Building a superpotential for a donor with a Gaussian central cell, one function at a time

In the continuum in three dimensions, H = −½∇² + V(r) in atomic units, with V(r) = −1/r − 8e^(−r²). Bound the lowest level E with ℓ = 0 and with ℓ = 1 by factorizing H. Errors are relative to the binding energy.

Bounds are rounded outwards (lower ones down, upper ones up). Errors come from the printed numbers, unless stated otherwise.

For ℓ = 0 and any φ(r), let A = d/dr − 1/r + φ. On reduced radial functions H = ½A†A + L, where L = V + ½(φ′ + 2φ/r − φ²), so E ≥ inf L (Barta), as A†A ≥ 0. If the solution of Au = 0 has a finite norm and energy, it gives the upper bound ⟨L⟩. Maximizing inf L is a convex problem. Of 27 candidate terms, each step adds the one that does best and can be rounded and proved in interval arithmetic, with near ties going to the shorter formula. A few of the others, picked by rank, are compared with it, using unrounded and uncertified optima. The tables give each step's bounds, L at a few radii, and the time to round and prove the lower bound. Errors are measured from the middle of the node count's interval.

1. Alone, a constant leaves an error of 24%. Using 1/(2 + r) instead would make it 1.4 times as large, and using e^(−0.5r) instead would make it 1.4 times as large. With φ = 2, L = 1/r − 2 − 8e^(−r²) ≥ −6.33, tightest at r ≈ 0.42. Here u = r exp(−2r).
2. Adding r e^(−0.25r²) removes 94% of the error. That gain would be 98% as large with r/(4 + r²), 67% with e^(−2r) and under 1% with 1/r. With φ = 1 + 2.66r e^(−0.25r²), L = −0.5 + 3.99e^(−0.25r²) − 2.66r e^(−0.25r²) − 0.665r²e^(−0.25r²) − 3.5378r²e^(−0.5r²) − 8e^(−r²) ≥ −5.177, tightest at r ≈ 0.58. Here u = r exp(5.32e^(−0.25r²) − r).
3. Adding e^(−5r) removes 92% of the error. That gain would be 99% as large with 1/(0.5 + r), 89% with r/√(0.04 + r²) and 74% with 1/r. With φ = 0.857 + 2.886r e^(−0.25r²) + 0.16e^(−5r), L = −0.143/r − 0.3672245 + 4.329e^(−0.25r²) − 2.473302r e^(−0.25r²) − 0.7215r²e^(−0.25r²) − 4.164498r²e^(−0.5r²) + 0.16e^(−5r)/r − 0.53712e^(−5r) − 0.46176r e^(−r(5 + 0.25r)) − 8e^(−r²) − 0.0128e^(−10r) ≥ −5.1029, tightest at r ≈ 0.20, 0.54 and 0.88.

A validated node count gives −5.096861 < E < −5.096860.
step | lower | error | upper | error | L(0.08) | L(0.3) | L(0.54) | L(0.87) | L(2) | time
1 | −6.33 | 24% | −4.74 | 7.0% | 2.55 | −5.98 | −6.12 | −4.60 | −1.65 | 5 ms
2 | −5.177 | 1.6% | −5.0955 | 0.027% | −4.705 | −5.053 | −5.174 | −5.117 | −4.030 | 20 ms
3 | −5.1029 | 0.12% | −5.09629 | 0.011% | −5.0602 | −5.1016 | −5.1027 | −5.1024 | −4.129 | 70 ms

Refitting without one term multiplies the final unrounded error by 120 (a constant), 150 (r e^(−0.25r²)) and 14 (e^(−5r)). At step 3 the dual optimum (uncertified), the lowest-energy distribution that these terms can't rule out, puts probabilities 0.21, 0.51 and 0.28 at r ≈ 0.19, 0.56 and 0.88. Its ⟨r⟩ ≈ 0.572 and ⟨V⟩ ≈ −7.97 compare with the true 0.580 and −7.96.

For ℓ = 1, L = V + ½(φ′ + 4φ/r − φ²).

1. Alone, a constant leaves an error of 51%. Using 1/(5 + r) instead would make it 1.1 times as large, and using e^(−0.2r) instead would make it 1.2 times as large. With φ = 2.2, L = 3.4/r − 2.42 − 8e^(−r²) ≥ −2.47, tightest at r ≈ 0.70 and ∞. Here u = r² exp(−2.2r).
2. Adding r/(1 + r²) removes 41% of the error. That gain would be 97% as large with r e^(−r). With φ = 0.5 + 4r/(1 + r²), L = −0.125 + 10/(1 + r²) − 2r/(1 + r²) − 12r²/(1 + r²)² − 8e^(−r²) ≥ −2.13, tightest at r ≈ 0.89. Here u = r² (1 + r²)⁻² exp(−0.5r).
3. Adding r e^(−2r) removes 87% of the error. That gain would be 95% as large with r/(0.25 + r²). With φ = 1 + 4.64r/(1 + r²) − 5.9r e^(−2r), L = 1/r − 0.5 + 11.6/(1 + r²) − 4.64r/(1 + r²) − 15.4048r²/(1 + r²)² − 14.75e^(−2r) + 11.8r e^(−2r) + 27.376r²e^(−2r)/(1 + r²) − 17.405r²e^(−4r) − 8e^(−r²) ≥ −1.699, tightest at r ≈ 0.87 and 2.6.

A validated node count gives −1.634164 < E < −1.634163.
step | lower | error | upper | error | L(0.3) | L(0.6) | L(0.94) | L(1.4) | L(2) | time
1 | −2.47 | 51% | −1.543 | 5.6% | 1.60 | −2.33 | −2.11 | −1.12 | −0.87 | 9 ms
2 | −2.13 | 30% | −1.588 | 2.8% | 0.28 | −1.57 | −2.11 | −1.50 | −0.99 | 20 ms
3 | −1.699 | 4.0% | −1.63373 | 0.027% | −1.663 | −1.627 | −1.693 | −1.551 | −1.607 | 40 ms

At step 3 the dual optimum (uncertified), the lowest-energy distribution that these terms can't rule out, puts probabilities 0.07, 0.76 and 0.17 at r ≈ 0.284, 0.882 and 2.63. Its ⟨r⟩ ≈ 1.14 and ⟨V⟩ ≈ −4.48 compare with the true 1.00 and −4.53.

These factorizations alone put the excitation energy between 3.397 and 3.470.